Cutting a 16-site piece of the square lattice into fragments: lower bounds in the Hubbard model

The sites, with one orbital each, lie on a square grid:

 1   2   3   4   5   6   7   8   9
10  11          12  13      14  15
                16

The 18 nearest-neighbour bonds are 1–2–…–9, 10–11, 12–13, 14–15, 1–10, 2–11, 5–12, 6–13, 8–14, 9–15 and 12–16. The Hamiltonian is H = −t Σ hᵢⱼ + U Σ nᵢ↑nᵢ↓, where hᵢⱼ = Σσ (c†ᵢσ cⱼσ + h.c.) hops along a bond. Here t = 1 and U = 4, so energies are in units of t.

We bound E₀, the lowest energy of this finite lattice model with 14 electrons, using interacting pieces of at most six sites.

Bounds are rounded outwards (lower ones down, upper ones up), unless marked “about”. Gaps and percentages come from the printed numbers.

From above, the best determinant found, which breaks spin symmetry with |n↑ − n↓| up to 0.86, gives −9.644 and a matrix-product state of bond dimension 200 gives E₀ ≤ −11.465, with a hopping energy of −15.8. For a lower bound, put xᵢ = nᵢ − 1 and qᵢ = xᵢ²/2. Since Σxᵢ = −2, the on-site terms equal 4Σqᵢ − 4, and any multiple μ(Σxᵢ + 2) can be subtracted. If H is cut into pieces, E₀ is at least the sum of their lowest eigenvalues, each taken over all electron numbers N and spins S (Anderson's bound).

Start with the bonds. Each term is shared equally among those of the 18 pieces that contain it. Here μ = −2.4, which leaves a constant of 0.8. Like pieces share a row.

piece | how many | N, S | energy ≥
−h₁₂ + 2q₁ + (4/3)q₂ + 1.2x₁ + 0.8x₂ | 10 | 2, 0 | −1.350
−h₁,₁₀ + 2(q₁ + q₁₀) + 1.2(x₁ + x₁₀) | 5 | 2, 0 | −1.237
−h₅₆ + (4/3)(q₅ + q₆) + 0.8(x₅ + x₆) | 2 | 2, 0 | −1.442
−h₁₂,₁₆ + (4/3)q₁₂ + 4q₁₆ + 0.8x₁₂ + 2.4x₁₆ | 1 | 1, 1/2 | −1.276

So E₀ ≥ 0.8 − 10×1.350 − 5×1.237 − 2×1.442 − 1.276 = −23.045. The pieces' ground states disagree: ⟨q₁₂⟩ is 0.158 in {12, 13} but 0.217 in {12, 16} (the symmetry-averaged trial state has 0.157). Moving a little of a term to the piece where it contributes the higher energy raises the sum.

The next table tunes the shares, then adds a free-electron piece that spans the whole graph (its minimum is −Σ|one-electron levels|), and then lets overlapping pieces trade terms Sᵢ·Sⱼ, xᵢxⱼ and longer hops that cancel in the sum. Each entry has its own tuned μ. A piece that lies inside a larger one is dropped. A linking piece is a bond that those rings miss, with its neighbours if that makes at most six.

pieces | how many | sites in each | equal | tuned | free piece | trades | gap/hopping energy | seconds
bonds | 18 | 2 | −22.96 | −22.72 | −16.85 | −16.85 | 34% | 1.5
stars (a site and its neighbours) | 15 | 3–4 | −15.88 | −14.45 | −14.25 | −14.09 | 17% | 3.1
connected triples | 25 | 3 | −17.35 | −16.68 | −15.33 | −14.87 | 22% | 4.9
squares with linking pieces | 9 | 4–5 | −14.01 | −12.85 | −12.85 | −12.60 | 7.2% | 5.6
connected sets of four | 29 | 4 | −15.99 | −13.06 | −13.06 | −12.79 | 8.4% | 14
bonds with all their neighbours | 9 | 4–6 | −13.93 | −12.20 | −12.20 | −12.11 | 4.1% | 16

For the bonds with all their neighbours, the three steps remove 70%, 0% and 4% of the equal shares' gap. Without the free piece, the tuned bonds do worse than simply dropping U, which gives about −19.53.

Here is a whole certificate on the bonds with all their neighbours, with the shares from the column “tuned” rounded. Here μ = −1.2, which leaves a constant of −1.6. Three pieces are left with no terms. A piece's slack is its mean in the trial state less its bound.

piece | copies | N, S | energy ≥ | slack
−(h₁₂ + h₁,₁₀ + h₂,₁₁ + h₁₀,₁₁) − 0.55h₂₃ + 4(q₁ + q₁₀ + q₁₁) + 3.35q₂ + 1.1q₃ + 1.2(x₁ + x₁₀ + x₁₁) + x₂ + 0.35x₃ | 1 | 4, 0 | −2.427 | 0.062
−0.45h₂₃ − h₃₄ − 0.6h₄₅ + 0.65q₂ + 2.9q₃ + 3.35q₄ + 0.9q₅ + 0.2x₂ + 0.85x₃ + x₄ + 0.3x₅ | 1 | 4, 0 | −1.519 | 0.181
−0.1(h₄₅ + h₅,₁₂ + h₁₂,₁₃) − 0.2h₅₆ − 0.15(h₆₇ + h₆,₁₃) + 0.15q₄ + 0.6q₅ + 0.7q₆ + 0.25q₇ + 0.2q₁₂ + 0.55q₁₃ + 0.05(x₄ + x₁₂) + 0.2x₅ + 0.25x₆ + 0.1x₇ + 0.15x₁₃ | 1 | 6, 0 | −0.499 | 0.064
−0.3h₄₅ − 0.45h₅₆ − 0.9(h₅,₁₂ + h₁₂,₁₃) − 0.5h₆,₁₃ − h₁₂,₁₆ + 0.5q₄ + 2.25q₅ + 0.95q₆ + 3.8q₁₂ + 2.9q₁₃ + 4q₁₆ + 0.15x₄ + 0.65x₅ + 0.3x₆ + 1.15x₁₂ + 0.9x₁₃ + 1.2x₁₆ | 1 | 6, 0 | −2.351 | 0.157
−0.35(h₅₆ + h₆,₁₃ + h₇₈) − 0.85h₆₇ + 0.25q₅ + 2.35q₆ + 2.55q₇ + 0.5q₈ + 0.55q₁₃ + 0.05x₅ + 0.65x₆ + 0.7x₇ + 0.2x₈ + 0.15x₁₃ | 1 | 4, 0 | −1.326 | 0.228
−0.65h₇₈ − (h₈₉ + h₈,₁₄ + h₉,₁₅ + h₁₄,₁₅) + 1.2q₇ + 3.5q₈ + 4(q₉ + q₁₄ + q₁₅) + 0.4x₇ + x₈ + 1.2(x₉ + x₁₄ + x₁₅) | 1 | 4, 0 | −2.509 | 0.073

So E₀ ≥ −1.6 − 2.427 − 1.519 − 0.499 − 2.351 − 1.326 − 2.509 = −12.231. The slacks add up to 0.765, which is this certificate's gap up to rounding, and 30% of that lies in the piece on {5, 6, 7, 8, 13}. The best entry in the table of all the cuts gives −12.11 ≤ E₀ ≤ −11.465.